Moment hierarchy for the spin-1/2 Heisenberg model on the bond-decorated diamond lattice

Spins 1/2 sit on the infinite diamond lattice with an extra site on every bond. Its 3D cell has six sites (A1, A2, B1 to B4), and B4(1,0,0) is B4 shifted by (1,0,0) cells. Each cell's eight bonds are equivalent, with J = 1: A1–B1, A1–B2, A1–B3, A1–B4(1,0,0), A2–B1, A2–B2(0,−1,0), A2–B3(0,0,1), A2–B4.
H = Σ J Sᵢ·Sⱼ counts each bond once, with ħ = 1. Bound the ground-state energy per site, e.

Bounds and proved ranges are rounded outwards (lower ends down, upper ends up), and a tiny safety margin can shift even round values. Gaps and percentages come from the printed numbers.

Let c be the mean of ⟨S·S⟩ over the bonds. Then e = (4/3)c. Squares give a first bound. Their four-spin terms cancel by S×S = iS, and an unbonded pair is given its extreme S·S.
Let S be A1's spin, and L the sum over B1, B2, B3, B4(1,0,0). For U = −3S − 0.5 L + iS×L and V = 1.5 + S·L,
  0 ≤ U†·U + V² = 9 + 10S·L + L².
On average S·L = 4c and L² ≤ 6, so 40c ≥ −15.
Multiplying by 1/30 gives e ≥ −0.5000.

Any state bounds e from above. These repeat a unit along the given cell vectors, perhaps with commuting or disjoint gates on top, so that interval arithmetic can evaluate them on the infinite lattice.
optimized unit | repeated by | e ≤
six unentangled spins | (1,0,0) (0,1,0) (0,0,1) | −0.3333
six spins with 8 commuting gates exp(−iθSᶻSᶻ), one a bond, in local axes | (1,0,0) (0,1,0) (0,0,1) | −0.4619
one 16-site and one 8-site cluster | (1,0,0) (1,−1,1) (0,2,2) | −0.4387
one 16-site and one 8-site cluster joined by six 4-site gates | (1,1,1) (1,0,2) (1,−1,−1) | −0.4730

The matrix ⟨P†Q⟩ over any list of operators is positive semidefinite in every state. A ground state averaged over symmetries keeps its energy, so entries can be equated under translations and 48 point operations, and many vanish or coincide by spin symmetries and time reversal. Optimizing over the remaining entries, or moments, is a semidefinite program, whose dual certificate is verified in interval arithmetic. Lists are centred on A1 and B1, with 1 included, and reach is the sum of an operator's sites' distances from the centre, in bonds. For example, with A1, B1, B2 as sites 0 to 2, the matrix's real part, summed over components, includes
P \ Q | S₀ | S₁ | S₂ | iS₀×S₁ | iS₀×S₂
S₀ | 3/4 | c | c | −c | −c
S₁ | c | 3/4 | ⟨S₁·S₂⟩ | c | 0
S₂ | c | ⟨S₁·S₂⟩ | 3/4 | 0 | c
iS₀×S₁ | −c | c | 0 | 3/8 − (1/2)c | (1/2)⟨S₁·S₂⟩
iS₀×S₂ | −c | 0 | c | (1/2)⟨S₁·S₂⟩ | 3/8 − (1/2)c

rung | operators added (how many at each centre) | moments | e ≥ | relative gap to −0.4730 | seconds
1 | Sᵢ to reach 1 (5+3) | 3 | −1.0001 | 111% | <0.1
2 | Sᵢ to reach 7 (153+129) | 109 | −1.0001 | 111% | 0.3
3 | Sᵢ·Sⱼ on bonds to reach 15 (224+224) | 301 | −0.6667 | 41% | 2
4 | Sᵢ×Sⱼ on bonds to reach 9 (68+50) | 405 | −0.5153 | 8.9% | 4
5 | rank-2 SᵢSⱼ on bonds to reach 13 (164+146) | 565 | −0.5153 | 8.9% | 5
6 | products of spins two steps apart to reach 4 (66+57) | 994 | −0.4894 | 3.5% | 7
7 | three-spin products to reach 5 (40+52) | 1260 | −0.4819 | 1.9% | 9
8 | Sᵢ×Sⱼ on bonds to reach 13 (164+146); rank-2 SᵢSⱼ on bonds to reach 15 (224+224); products of spins two steps apart to reach 8 (246+219); three-spin products to reach 8 (136+76) | 2394 | −0.4814 | 1.8% | 47
Rank 2 is the symmetric traceless part of the tensor product, and pairs two steps apart get all three products. Three-spin products live on connected triples, as Sᵢ(Sⱼ·Sₖ) and Sᵢ·(Sⱼ×Sₖ). The levels of a four-arm star require 4c ≥ −1.5, but rungs 1, 2, 3, 4 and 5 have −3.000, −3.000, −2.000, −1.546 and −1.546. Rung 6 has −1.468.

Starting from rung 7's −0.4819, each group of operators is either dropped or extended by one shell, and the extensions' gains were used to choose rung 8:
operators | e ≥ if dropped | next reach (how many) | moments | e ≥ if extended
Sᵢ | −0.4843 | 8 (195+207) | 1419 | −0.4819
Sᵢ·Sⱼ on bonds | −0.4820 | not run | – | –
Sᵢ×Sⱼ on bonds | −0.4899 | 11 (104+104) | 1260 | −0.4819
rank-2 SᵢSⱼ on bonds | −0.4819 | 15 (224+224) | 1467 | −0.4819
products of spins two steps apart | −0.4835 | 6 (138+111) | 1494 | −0.4817
three-spin products | −0.4894 | 6 (88+76) | 1464 | −0.4817
Dropping Sᵢ×Sⱼ on bonds costs most, 0.008 or 90% of that rung's gap. Adding Sᵢ·Sⱼ on bonds gained 0.3334 at first, but only 0.0001 of that is lost by dropping them now.

Rung 8 raises the −0.5000 worked out above to −0.4814, with a separate certificate that isn't printed. So −0.4814 ≤ e ≤ −0.4730, which is 0.1397 to 0.1481 below the unentangled state's −0.3333. Quantum Monte Carlo on 1296 sites at temperature 1/40 gives an uncertified −0.4752 ± 0.0001, 74% of the way from the lower bound to the upper. Minimizing and maximizing a mean under rung 7 and e ≤ −0.4730 bounds it too.
symmetry-averaged mean | rung 8, uncertified | proved range
S·S on A1–A2 (2 steps) | 0.158 | 0.102 to 0.203
S·S on A1–B4 (3 steps) | −0.161 | −0.214 to −0.095
S·S on A1–A1(1,0,0) (4 steps) | 0.122 | 0.024 to 0.200

At other values of the spin S, rung 7 and a state with commuting gates, its repeating unit and angles chosen afresh for each row, give these bounds, beside the rung's uncertified means, all divided by S²:
S | e/S² ≥ | e/S² ≤ | relative gap | c | S·S on A1–A2
1 | −1.6234 | −1.5732 | 3.2% | −1.22 | 0.77
3/2 | −1.5232 | −1.4894 | 2.3% | −1.14 | 0.84
2 | −1.4743 | −1.4489 | 1.8% | −1.11 | 0.88
5/2 | −1.4454 | −1.4251 | 1.4% | −1.08 | 0.90
3 | −1.4263 | −1.4094 | 1.2% | −1.07 | 0.91